Two-mode Dicke model of 2 + 2 qubits with a direct dipole coupling

Qubits with Pauli matrices X, Y, Z form groups of N = 2 and 2, and Σₛ sums over group s. They couple to two untruncated modes through q = a + a†, q′ = b + b† and yₛ = ΣₛXᵢ/√Nₛ. In units of a's quantum,
H = a†a + 2.25b†b + 0.25Σ₁Zᵢ + 2Σ₂Zᵢ + 0.5qy₁ + 0.3qy₂ + 0.5q′y₂ − 0.1y₁².
Enclose the ground energy E over all spin sectors, and ⟨q²⟩.

Bounds are rounded outwards (lower ones down, upper ones up), and product states' energies are rounded up. Gaps come from the printed numbers.

With |A|² = A†A, a†a = |a − a†|²/4 + q²/4 − 1/2, so the commuting coordinates x = (q, q′, y₁, y₂) have the potential xᵀKx/4, with K = [1, 0, 1, 0.6; 0, 2.25, 0, 1; 1, 0, −0.4, 0; 0.6, 1, 0, 0]. The qubits' splittings are Δ = 0.5, 4. If each group were an oscillator (Holstein–Primakoff), the squared frequencies would be the eigenvalues of diag(1, 2.25, 0.5, 4)(K + diag(0, 0, 0.5, 4)), so z⁴ − 22.1125z³ + 92.225625z² − 58.759875z − 32.7645 = 0 and z ≈ −0.350, 1.29, 4.32, 16.9. A negative root means that ⟨X⟩ = 0 is unstable at large N, so there is no estimate. A product state with ⟨X⟩ = 0.924, 0.17, and each mode in its best Gaussian state, gives E ≤ −4.851. Ritz's method on 4464 permutation-symmetric states about ⟨X⟩ = 0 gives E ≤ −4.985, a gain of C ≈ 0.134.

From below, subtract |A|²/4 for one operator A on each mode and each qubit, as if the ground state were a Gaussian in x.
For a: A = (a − a†) + 0.912q − 0.026q′ + 0.921y₁ + 0.128y₂. Its commutator leaves (0.912 − 1)/2 = −0.044.
For b: A = 1.5(b − b†) − 0.039q + 1.465q′ + 0.027y₁ + 0.247y₂. Its commutator leaves (2.1975 − 2.25)/2 = −0.02625.
For a qubit of group 1: A = −icY + 1.244(X − y₁/√2) + (0.324q + 0.006q′ + 0.542y₁ − 0.011y₂)/√2. Its own X has the weight 1.244 + (0.542 − 1.244)/2 = 0.893, so c = 0.5/0.893 ≈ 0.55991 makes the commutator supply 0.25Z. In the sum over the group, Σ(X − y/√N)² = N − y² and its cross terms cancel, so the group costs 2(c² + 1.244²)/4 ≤ 0.931.
For a qubit of group 2: A = −icY + 2.034(X − y₂/√2) + (0.246q + 0.318q′ − 0.059y₁ + 2.014y₂)/√2. Its own X has the weight 2.034 + (2.014 − 2.034)/2 = 2.024, so c = 4/2.024 ≈ 1.9763, and the cost is 2(c² + 2.034²)/4 ≤ 4.022.
Let W's rows be the linear forms in x that end each A. What is left of K is
K + diag(0, 0, 1.244², 2.034²) − WᵀW = [0.001243, 0.000675, 0.000007, 0.001017; 0.000675, 0.001939, −0.000099, 0.001087; 0.000007, −0.000099, 0.001321, 0.000231; 0.001017, 0.001087, 0.000231, 0.003446].
That is positive semidefinite, with the nonzero pivots 0.0012, 0.0016, 0.0013, 0.0024, so E ≥ −0.044 − 0.02625 − 0.931 − 4.022 = −5.02325.

With more digits, and with parts of W left out:
restriction | lower bound | gap/C | time
no x in the modes' A (adiabatic) | −6.477 | 11 | 20 ms
W diagonal | −6.441 | 11 | 20 ms
no q or q′ in the qubits' A | −5.205 | 1.6 | 20 ms
no y in the modes' A | −5.315 | 2.5 | 20 ms
no restriction | −5.020 | 0.26 | 20 ms

Re-optimized squares give H + 0.05q² ≥ −4.895 and H − 0.05q² ≥ −5.203. Subtracting E ≤ −4.985 and dividing shows 1.8 ≤ ⟨q²⟩ ≤ 4.36 in the ground state, where a's vacuum has 1.

With one thing changed, and C taken afresh in each row:
change | product state's ⟨X⟩ | its energy | oscillator estimate | E | gap/C
mode–qubit couplings × 0.25 | 0, 0 | −4.60000 | −4.67861 | [−4.62735, −4.62710] | 0.0092
× 0.5 | 0, 0 | −4.6000 | unstable | [−4.6852, −4.6828] | 0.029
× 0.75 | 0.777, 0.074 | −4.654 | unstable | [−4.804, −4.791] | 0.095
× 1.5 | 0.987, 0.483 | −5.730 | unstable | [−5.924, −5.843] | 0.72
× 2 | 0.997, 0.773 | −7.574 | unstable | [−7.769, −7.654] | 1.4
each N × 4 | 0.94, 0.173 | −19.365 | unstable | [−19.504, −19.439] | 0.88
each N × 20 | 0.943, 0.174 | −96.780 | unstable | [−96.910, −96.852] | 0.81